Order of two Bloch levels at M in a hexagonal lattice with plane group p6

A particle in the infinite continuum has H = −∇² + V, with

V = −0.5 C₁ + 0.6 C₂
C₁ = cos(2x − y) + cos(x − 2y) + cos(x + y)
C₂ = cos(3x − y) + cos(2x − 3y) + cos(x + 2y)

The coordinates are the phases bᵢ·r of the cell's reciprocal basis, so ∇² = ∂x² + ∂x∂y + ∂y², with energies in units of ħ²b₁²/2m. Reciprocal vectors G = (h, j) have integer entries, and |G|² = h² + hj + j².

At Bloch vector k = (1/2, 0), sector A is odd under (x, y) → (−x, −y). Sector B is even under (−x, −y). Bound their lowest levels, E_A and E_B, and Δ = E_B − E_A.

Bounds are rounded outwards (lower ones down, upper ones up). Percentages, and bounds on Δ for this V, come from the printed numbers.

Term by term V ≥ −(0.5×3 + 0.6×3) = −3.3, and subdividing the cell proves V ≥ v = −2.41.

Sector A has symmetrized waves of kinetic energy 0.25, 0.75, 1.75, …, of which 18 are needed.

function | kinetic energy t | mean square
f₁ = sin(x/2) | 0.25 | 1/2
f₂ = sin(3x/2 − y) | 1.75 | 1/2
f₃ = sin(x/2 + y) | 1.75 | 1/2
f₄ = sin(3x/2 − 2y) | 3.25 | 1/2
f₅ = sin(x/2 − 2y) | 3.25 | 1/2
f₆ = sin(5x/2 − y) | 4.75 | 1/2
f₇ = sin(3x/2 + y) | 4.75 | 1/2
f₈ = sin(x/2 + 2y) | 5.25 | 1/2
f₉ = sin(3x/2 − 3y) | 6.75 | 1/2
f₁₀ = sin(5x/2 − 3y) | 7.75 | 1/2
f₁₁ = sin(3x/2 + 2y) | 9.25 | 1/2
f₁₂ = sin(7x/2 − y) | 9.75 | 1/2
f₁₃ = sin(7x/2 − 3y) | 10.75 | 1/2
f₁₄ = sin(7x/2) | 12.25 | 1/2
f₁₅ = sin(9x/2 − 2y) | 15.25 | 1/2
f₁₆ = sin(7x/2 + y) | 16.75 | 1/2
f₁₇ = sin(9x/2 − 4y) | 18.25 | 1/2
f₁₈ = sin(11x/2 − 2y) | 23.25 | 1/2

C₁f₁ = −(1/2) f₂ − (1/2) f₃ + (1/2) f₄ − (1/2) f₅ + (1/2) f₆ + (1/2) f₇
C₂f₁ = −(1/2) f₆ − (1/2) f₈ − (1/2) f₉ + (1/2) f₁₀ + (1/2) f₁₁ + (1/2) f₁₂
Vf₁ = 0.25 f₂ + 0.25 f₃ − 0.25 f₄ + 0.25 f₅ − 0.55 f₆ − 0.25 f₇ − 0.3 f₈ − 0.3 f₉ + 0.3 f₁₀ + 0.3 f₁₁ + 0.3 f₁₂
C₁f₆ = (1/2) f₁ + (1/2) f₄ + (1/2) f₇ + (1/2) f₁₃ + (1/2) f₁₄ + (1/2) f₁₅
C₂f₆ = −(1/2) f₁ + (1/2) f₈ + (1/2) f₉ + (1/2) f₁₆ + (1/2) f₁₇ + (1/2) f₁₈
Vf₆ = −0.55 f₁ − 0.25 f₄ − 0.25 f₇ + 0.3 f₈ + 0.3 f₉ − 0.25 f₁₃ − 0.25 f₁₄ − 0.25 f₁₅ + 0.3 f₁₆ + 0.3 f₁₇ + 0.3 f₁₈

So f₁ has energy θ = 0.25, and squared couplings (after normalization) w₂ = 0.25² = 0.0625, w₃ = 0.25² = 0.0625, w₄ = 0.25² = 0.0625, w₅ = 0.25² = 0.0625, w₆ = 0.55² = 0.3025, w₇ = 0.25² = 0.0625, w₈ = 0.3² = 0.09, w₉ = 0.3² = 0.09, w₁₀ = 0.3² = 0.09, w₁₁ = 0.3² = 0.09 and w₁₂ = 0.3² = 0.09. Orthogonal to f₁ and f₆, H ≥ t + v ≥ 0.75 − 2.41 = −1.66. So E = −1.67 is a lower bound if the Schur complement of H − E on f₁ and f₆ is nonnegative. Each other function lowers that by at most the product of its couplings over t + v − E, which leaves 1/2 × [[a, b], [b, c]], with
a = 1.92 − 0.125/1.01 − 0.125/2.51 − 0.0625/4.01 − 0.09/4.51 − 0.09/6.01 − 0.09/7.01 − 0.09/8.51 − 0.09/9.01 ≥ 1.662
c = 6.42 − 0.0625/2.51 − 0.0625/4.01 − 0.09/4.51 − 0.09/6.01 − 0.0625/10.01 − 0.0625/11.51 − 0.0625/14.51 − 0.09/16.01 − 0.09/17.51 − 0.09/22.51 ≥ 6.313
|b| = |−0.55 − 0.0625/2.51 − 0.0625/4.01 + 0.09/4.51 + 0.09/6.01| ≤ 0.556
As a > 0 and ac ≥ b², E_A ≥ −1.67. From above, f₁ + u f₆ has energy (0.25 − 1.1 u + 4.75 u²)/(1 + u²), and u = 0.12 gives E_A ≤ 0.19.

Sector B starts at t = 0.25, 0.75, 1.75, …, of which 19 are needed.

function | t | mean square
g₁ = cos(x/2) | 0.25 | 1/2
g₂ = cos(3x/2 − y) | 1.75 | 1/2
g₃ = cos(x/2 + y) | 1.75 | 1/2
g₄ = cos(3x/2) | 2.25 | 1/2
g₅ = cos(3x/2 − 2y) | 3.25 | 1/2
g₆ = cos(x/2 − 2y) | 3.25 | 1/2
g₇ = cos(5x/2 − y) | 4.75 | 1/2
g₈ = cos(3x/2 + y) | 4.75 | 1/2
g₉ = cos(x/2 + 2y) | 5.25 | 1/2
g₁₀ = cos(5x/2) | 6.25 | 1/2
g₁₁ = cos(3x/2 − 3y) | 6.75 | 1/2
g₁₂ = cos(5x/2 − 3y) | 7.75 | 1/2
g₁₃ = cos(x/2 − 3y) | 7.75 | 1/2
g₁₄ = cos(7x/2 − 2y) | 9.25 | 1/2
g₁₅ = cos(3x/2 + 2y) | 9.25 | 1/2
g₁₆ = cos(7x/2 − y) | 9.75 | 1/2
g₁₇ = cos(5x/2 + y) | 9.75 | 1/2
g₁₈ = cos(7x/2 − 4y) | 14.25 | 1/2
g₁₉ = cos(9x/2 − 2y) | 15.25 | 1/2

C₁g₁ = (1/2) g₂ + (1/2) g₃ + (1/2) g₅ + (1/2) g₆ + (1/2) g₇ + (1/2) g₈
C₂g₁ = (1/2) g₇ + (1/2) g₉ + (1/2) g₁₁ + (1/2) g₁₂ + (1/2) g₁₅ + (1/2) g₁₆
Vg₁ = −0.25 g₂ − 0.25 g₃ − 0.25 g₅ − 0.25 g₆ + 0.05 g₇ − 0.25 g₈ + 0.3 g₉ + 0.3 g₁₁ + 0.3 g₁₂ + 0.3 g₁₅ + 0.3 g₁₆
C₁g₂ = (1/2) g₁ + (1/2) g₃ + (1/2) g₆ + (1/2) g₁₀ + (1/2) g₁₂ + (1/2) g₁₄
C₂g₂ = (1/2) g₄ + (1/2) g₆ + (1/2) g₁₃ + (1/2) g₁₇ + (1/2) g₁₈ + (1/2) g₁₉
Vg₂ = −0.25 g₁ − 0.25 g₃ + 0.3 g₄ + 0.05 g₆ − 0.25 g₁₀ − 0.25 g₁₂ + 0.3 g₁₃ − 0.25 g₁₄ + 0.3 g₁₇ + 0.3 g₁₈ + 0.3 g₁₉

Here θ = 0.25, and w₂ = 0.25² = 0.0625, w₃ = 0.25² = 0.0625, w₅ = 0.25² = 0.0625, w₆ = 0.25² = 0.0625, w₇ = 0.05² = 0.0025, w₈ = 0.25² = 0.0625, w₉ = 0.3² = 0.09, w₁₁ = 0.3² = 0.09, w₁₂ = 0.3² = 0.09, w₁₅ = 0.3² = 0.09 and w₁₆ = 0.3² = 0.09. Keeping g₁ and g₂, with E = −1.67 below 0.75 − 2.41:
a = 1.92 − 0.0625/1.01 − 0.125/2.51 − 0.065/4.01 − 0.09/4.51 − 0.09/6.01 − 0.09/7.01 − 0.09/8.51 − 0.09/9.01 ≥ 1.723
c = 3.42 − 0.0625/1.01 − 0.09/1.51 − 0.0025/2.51 − 0.0625/5.51 − 0.1525/7.01 − 0.0625/8.51 − 0.09/9.01 − 0.09/13.51 − 0.09/14.51 ≥ 3.234
|b| = |−0.25 − 0.0625/1.01 + 0.0125/2.51 + 0.075/7.01| ≤ 0.297
As a > 0 and ac ≥ b², E_B ≥ −1.67. From above, g₁ + u g₂ has energy (0.25 − 0.5 u + 1.75 u²)/(1 + u²), and u = 0.16 gives E_B ≤ 0.21.

So far −1.86 ≤ Δ ≤ 1.88, which leaves the order open. Now let P project on a sector's n functions of least kinetic energy, listed above or not. Ritz's upper bound ignores the rest. Schur's lower bound keeps the couplings to them, but lowers V to −2.41 among them. Aronszajn's lowers W = V + 2.41 ≥ 0 to WP(PWP)⁻¹PW, and also bounds the second level, which Temple's inequality needs.

sector | n | Ritz (upper) | Schur | Aronszajn | Temple | (upper − best lower)/splitting | time
A | 1 | 0.25 | −1.67 | −1.67 | no bound | 2501% | 3 ms
A | 4 | 0.15 | −0.32 | −0.24 | no bound | 508% | 3 ms
A | 9 | −0.004 | −0.104 | −0.097 | −0.658 | 121% | 3 ms
A | 21 | −0.0650 | −0.0703 | −0.0701 | −0.1331 | 6.6% | 4 ms
A | 48 | −0.069343 | −0.069372 | −0.069372 | −0.070192 | 0.038% | 7 ms
A | 106 | −0.06936971 | −0.06936972 | −0.06936972 | −0.06936989 | 1.3×10⁻⁵% | 17 ms
B | 1 | 0.25 | −1.67 | −1.67 | no bound | 2501% | 3 ms
B | 4 | 0.17 | −0.54 | −0.39 | no bound | 729% | 3 ms
B | 9 | 0.10 | −0.05 | −0.03 | −3.37 | 169% | 3 ms
B | 21 | 0.0115 | 0.0065 | 0.0067 | −0.2141 | 6.3% | 4 ms
B | 48 | 0.007432 | 0.007395 | 0.007395 | 0.003777 | 0.048% | 7 ms
B | 106 | 0.00739834 | 0.00739832 | 0.00739832 | 0.00739751 | 2.6×10⁻⁵% | 19 ms

Hence 0.07676803 ≤ Δ ≤ 0.07676806, and A is lower. Among all the levels at this k (uncertified), E_A is band 1 and E_B is band 2.

First-order perturbation theory gives Δ = 0, missing the splitting. Second order gives 0.25 − 0.125/1.5 − 0.125/3 − 0.365/4.5 − 0.09/5 − 0.09/6.5 − 0.09/7.5 − 0.09/9 − 0.09/9.5 ≈ −0.0194 for A, which is provably too high, by about 65% of |Δ|. For B it gives 0.25 − 0.125/1.5 − 0.125/3 − 0.065/4.5 − 0.09/5 − 0.09/6.5 − 0.09/7.5 − 0.09/9 − 0.09/9.5 ≈ 0.0472, which is provably too high, by about 52% of |Δ|.

With λV in place of V, the two unrounded second-order sums predict Δ ≈ 0.06667 λ².

λ | predicted | certified Δ
−1 | 0.0667 | [0.0245, 0.0246]
0.25 | 0.00417 | [0.00499, 0.00500]
0.5 | 0.0167 | [0.0225, 0.0226]
1 | 0.0667 | [0.0767, 0.0768]
2 | 0.267 | [0.0423, 0.0424]
4 | 1.07 | [0.00606, 0.00607]